Exactly solvable pieces for the spin-3/2 Heisenberg model on the columnar dimer square lattice, J = (1, 1/4, 2/3)

Spins 3/2 sit on the infinite columnar dimer square lattice. Its 2D cell has two sites (A1, A2), and A2(−1,0) is A2 shifted by (−1,0) cells. Each cell's four bonds form three symmetry classes:
class 1, J₁ = 1: A1–A2 (making dimers)
class 2, J₂ = 1/4: A1–A2(−1,0) (making dimers)
class 3, J₃ = 2/3: A1–A1(0,1), A2–A2(0,1) (making chains)
H = Σ J Sᵢ·Sⱼ counts each bond once, with ħ = 1. Bound the ground-state energy per site, e.

Decimal bounds are rounded outwards (lower ones down, upper ones up). Gaps and percentages come from the printed numbers.

Let cₖ be the mean of ⟨S·S⟩ over class k. The classes have 1/2, 1/2 and 1 bonds per site, so e = (1/2)c₁ + (1/8)c₂ + (2/3)c₃. An operator inequality on a small piece, averaged over its symmetry copies, constrains c₁, c₂ and c₃ in any state. Minimizing e under such constraints gives a lower bound. A piece's sites are numbered as listed, and a sum of spins shares its letter with its quantum number.

Single bonds allow −15/4 ≤ c₁, c₂, c₃ ≤ 9/4, so e ≥ −155/32, with the optimum c = (−15/4, −15/4, −15/4).

Stars.
(a) On the two-arm star {A1, A2, A2(−1,0)}, K = S₂+S₃ and T = S₁+K give S₁·K = (1/2)T(T+1) − (1/2)K(K+1) − 15/8, with minimum −6 at (K, T) = (3, 3/2) (next −9/2 at (2, 1/2), then −7/2 at (3, 5/2)). Its bonds 1–2 (class 1) and 1–3 (class 2) give c₁ + c₂ ≥ −6, which the last optimum's −15/2 violates.
(b) The two-arm star {A1, A2, A1(0,1)} has the levels of (a). Its bonds 1–2 (class 1) and 1–3 (class 3) give c₁ + c₃ ≥ −6, which the last optimum's −15/2 violates.
(c) On the three-arm star {A1, A2, A1(0,1), A1(0,−1)}, K = S₂+S₃+S₄ and T = S₁+K give S₁·K = (1/2)T(T+1) − (1/2)K(K+1) − 15/8, with minimum −33/4 at (K, T) = (9/2, 3) (next −27/4 at (7/2, 2), then −21/4 at (5/2, 1)). Its bonds 1–2 (class 1) and 1–3, 1–4 (class 3) give c₁ + 2c₃ ≥ −33/4, which the last optimum's −45/4 violates.
By (a), (b) and (c), e = (1/8)(c₁ + c₂) + (1/12)(c₁ + c₃) + (7/24)(c₁ + 2c₃) ≥ −3/4 − 1/2 − 77/32 = −117/32, now at c = (−15/4, −9/4, −9/4).

Complete multipartite pieces.
(d) On the square {A1, A2(0,1), A2, A1(0,1)} (opposite corners first), K = S₁+S₂, L = S₃+S₄ and T = K+L give K·L = (1/2)T(T+1) − (1/2)L(L+1) − (1/2)K(K+1), with minimum −12 at (K, L, T) = (3, 3, 0) (next −11 at (3, 3, 1)). Its bonds 1–3, 2–4 (class 1) and 1–4, 2–3 (class 3) give 2c₁ + 2c₃ ≥ −12, which the last optimum's −12 just meets.
They gain nothing, as c = (−15/4, −9/4, −9/4) still satisfies both inequalities kept for these pieces. The other is 2c₂ + 2c₃ ≥ −12, from equal weights on the square {A1, A2(−1,1), A1(0,1), A2(−1,0)} (opposite corners first).

Trial states give upper bounds.
Put A2 down and A1 up, reversing with each step along the second axis. Then 1 of 1, 1 of 1 and 2 of 2 bonds are antiparallel, so c = (−9/4, −9/4, −9/4) and e ≤ −93/32 = −2.90625.
On each antiparallel bond of class 1 or 3, with i up and j down, now apply exp(−2iθ SˣᵢSʸⱼ), and write s = sin θ, u = cos θ. These gates commute, and a partner of spin S shortens a site's mean spin by u^(2S). Summing 2S over a site's partners gives m = 9. With g = uᵐ⁻¹, a gated bond's ⟨S·S⟩ is multiplied by gᵢgⱼ + s(gᵢ + gⱼ), and any other's by u^(2S) for each partner that its ends don't share:
  c₁ = −(9/4)u¹⁶ − (9/2)su⁸
  c₂ = −(9/4)u¹⁸
  c₃ = −(9/4)u¹⁶ − (9/2)su⁸
At s = 0.11, c ≈ (−2.5127, −2.0165, −2.5127) and e ≤ −3.1835.

Each row keeps the pieces above it, except in the last column. Gaps run from the exact fractions above to the −3.1835 of the gated state, relative to its magnitude.
pieces added | inequalities kept for these pieces (the strongest for each left side) | e ≥ | gap | e ≥ from these and single bonds
single bonds | 6 | −4.8438 | 52% | −4.8438
stars | 8 | −3.6563 | 15% | −3.6563
complete multipartite pieces | 2 | −3.6563 | 15% | −3.9063
The last column also rests on:
  for complete multipartite pieces, e = (1/24)c₃ + (1/4)(2c₁ + 2c₃) + (1/16)(2c₂ + 2c₃) ≥ −5/32 − 3 − 3/4 = −125/32
Of the inequalities kept in all rows together, five aren't printed above, as no bound in the table needs them.

So −3.6563 ≤ e ≤ −3.1835. The gated state leaves slack 1.4708 in (a), 0.9746 in (b) and 0.7119 in (c). Multiplied by 1/8, 1/12 and 7/24, that is 39%, 17% and 44% of the gap of 0.4728. With e ≤ −3.1835, single bonds and the lettered inequalities force c₁ ≤ −0.429; c₂ ≤ 1.532; c₃ ≤ −1.540.

Varying J₂ alone also uses:
  c₁ + c₂ + 2c₃ ≥ −21/2, from equal weights on the four-arm star {A1, A2, A1(0,1), A1(0,−1), A2(−1,0)}
The bound is then a broken line:
J₂ | optimal c | e ≥
0 to 1 | (−15/4, −9/4, −9/4) | −27/8 − (9/8)J₂
1 to 2 | (−9/4, −15/4, −9/4) | −21/8 − (15/8)J₂